Casimir inequalities for a spin-1 Heisenberg strip with four sites, two triangles and one square per cell

Each cell n ∈ ℤ has spins aₙ, bₙ, cₙ and dₙ of length 1 (ħ = 1), and

H = Σₙ [aₙ·bₙ + aₙ·cₙ + cₙ·bₙ₊₁ + bₙ·cₙ + cₙ·aₙ₊₁ + bₙ·dₙ + dₙ·aₙ₊₁].

Bound the ground-state energy per cell, e, in exact rationals by adding angular momenta.

Bounds and percentage ranges are rounded outwards (lower ends down, upper ends up), but a fraction's decimal after ≈ is rounded to the nearest. The gap and percentages come from the printed bounds.

Averaged over n, let x = ⟨aₙ·bₙ⟩, y = ⟨aₙ·cₙ + cₙ·bₙ₊₁⟩/2, z = ⟨bₙ·cₙ + cₙ·aₙ₊₁⟩/2 and u = ⟨bₙ·dₙ + dₙ·aₙ₊₁⟩/2, so that e = x + 2y + 2z + 2u. A block here is two groups of spins, with one coupling inside each and one between them. The pairs in a group of total length A add up to [A(A + 1) − Σs(s + 1)]/2, and groups of lengths A ≥ B have a scalar product in [−B(A + 1), AB]. A block's lowest level, averaged over its images under the lattice's symmetries, is a linear inequality on the means, and a linear program combines these.

Single bonds give x ≥ −2, y ≥ −2, z ≥ −2 and u ≥ −2, so e ≥ −2 − 4 − 4 − 4 = −14.

Blocks of three spins:
- With a₁ + b₁ of length 0, 1 or 2, 2 c₁·(a₁ + b₁) + a₁·b₁ is at least 0 − 2 = −2, −4 − 1 = −5 or −6 + 1 = −5, so x + 2y + 2z ≥ −5 (the last optimum had −10).
- d₁·(b₁ + a₂) ≥ −1×(2 + 1), so u ≥ −3/2 (was −2).
Then e = (x + 2y + 2z) + 2u ≥ −5 − 3 = −8. An optimal point is x = −1, y = −1, z = −1, u = −3/2.

Blocks of four spins:
- With a₂ + b₂ of length 0, 1 or 2, 2 (c₁ + c₂)·(a₂ + b₂) + 3 a₂·b₂ is at least 0 − 6 = −6, −6 − 3 = −9 or −12 + 3 = −9, so 3x + 4y + 4z ≥ −9 (was −11).
- a₂·(c₁ + d₁ + c₂) ≥ −1×(3 + 1), so y + z + u ≥ −4.
Then e = (1/3)(3x + 4y + 4z) + (2/3)(y + z + u) + (4/3)u ≥ −3 − 8/3 − 2 = −23/3 ≈ −7.6667. An optimal point is x = 1/3, y = −3/2, z = −1, u = −3/2. Such blocks of five or six gain nothing in x, y, z and u alone.

Bring in the uncoupled p = ⟨bₙ·aₙ₊₁⟩, q = ⟨aₙ·aₙ₊₁ + bₙ·bₙ₊₁⟩/2 and r = ⟨aₙ·bₙ₊₁⟩, which must cancel in the end:
- With a₁ + b₁ + a₂ + b₂ of length 0, 1, 2, 3 or 4, 3 c₁·(a₁ + b₁ + a₂ + b₂) + a₁·b₁ + a₁·a₂ + a₁·b₂ + b₁·a₂ + b₁·b₂ + a₂·b₂ is at least −4, −9, −10, −10 or −9, so 2x + 6y + 6z + p + 2q + r ≥ −10.
- With a₁ + b₁ + a₂ + b₂ of length 0, 1, 2, 3 or 4, 4 c₁·(a₁ + b₁ + a₂ + b₂) + a₁·b₁ + a₁·a₂ + a₁·b₂ + b₁·a₂ + b₁·b₂ + a₂·b₂ is at least −4, −11, −13, −14 or −14, so 2x + 8y + 8z + p + 2q + r ≥ −14.
- With a₁ + b₁ and a₂ + b₂ of lengths (0, 0), (0, 1), (0, 2), (1, 0), (1, 1), (1, 2), (2, 0), (2, 1) or (2, 2), −3 (a₁ + b₁)·(a₂ + b₂) + a₁·b₁ + 3 a₂·b₂ is at least −8, −5, 1, −7, −7, −4, −5, −8 or −8, so 4x − 3p − 6q − 3r ≥ −8.
Then e = (1/5)(2x + 6y + 6z + p + 2q + r) + (1/10)(2x + 8y + 8z + p + 2q + r) + (1/10)(4x − 3p − 6q − 3r) + 2u ≥ −2 − 7/5 − 4/5 − 3 = −36/5 = −7.2. An optimal point is x = −1/5, y = −3/5, z = −7/5, u = −3/2, p = 1, q = 2/5, r = 3/5.

All two-group blocks of up to six among seven consecutive spins (ordered a₁, b₁, c₁, d₁, a₂, …), with 16 unknowns, give e ≥ −64/9 ≈ −7.1111 from 6 inequalities, a separate certificate that is not printed. The uncoupled p, q and r were picked with hindsight, by trying subsets of the means in this program's certificate.

From above, take products of blocks in which two groups at full length are coupled to their least total spin. The projection theorem gives the moments, and a bond between blocks has their product. Periods of 1 and 2 cells were searched.
- Single spins, repeated every cell: point a₁, b₁ up and c₁, d₁ down. Then x = 1, y = −1, z = −1 and u = −1, so e ≤ −5.
- Pairs: nothing lower was found.
- Up to four spins, repeated every cell: couple b₁ + a₂ (spin 2) with c₁ + d₁ (spin 2) to a singlet, so that, for example, ⟨b₁·c₁⟩ = −3/2. Then x = 0, y = 0, z = −3/2 and u = −3/2, so e ≤ −6.

Numerically, locally translation-invariant density matrices on 7 spins certify e ≥ −6.971 (0.4 s for the best cluster tried), and a matrix-product state of bond dimension 32 certifies e ≤ −6.651 (1 s). The gap between the rational bounds −64/9 (from all two-group blocks) and −6 is 1.11, about 17% of |e| ≈ 6.651. By the numerical bounds, the rational lower bound's own error is 12 to 42% of that gap.

The matrix-product state has x = 0.615, y = −0.962, z = −1.213, u = −1.458, p = 0.952, q = 0.591 and r = 0.504 (uncertified). Its excess over −36/5, which includes its own error, is the sum of each inequality's slack times its multiplier:

inequality | slack | multiplier | product
2x + 6y + 6z + p + 2q + r ≥ −10 | 0.818 | 1/5 | 0.164
2x + 8y + 8z + p + 2q + r ≥ −14 | 0.468 | 1/10 | 0.047
4x − 3p − 6q − 3r ≥ −8 | 2.546 | 1/10 | 0.255
u ≥ −3/2 | 0.042 | 2 | 0.084

These products, from the rounded means, add up to 0.550.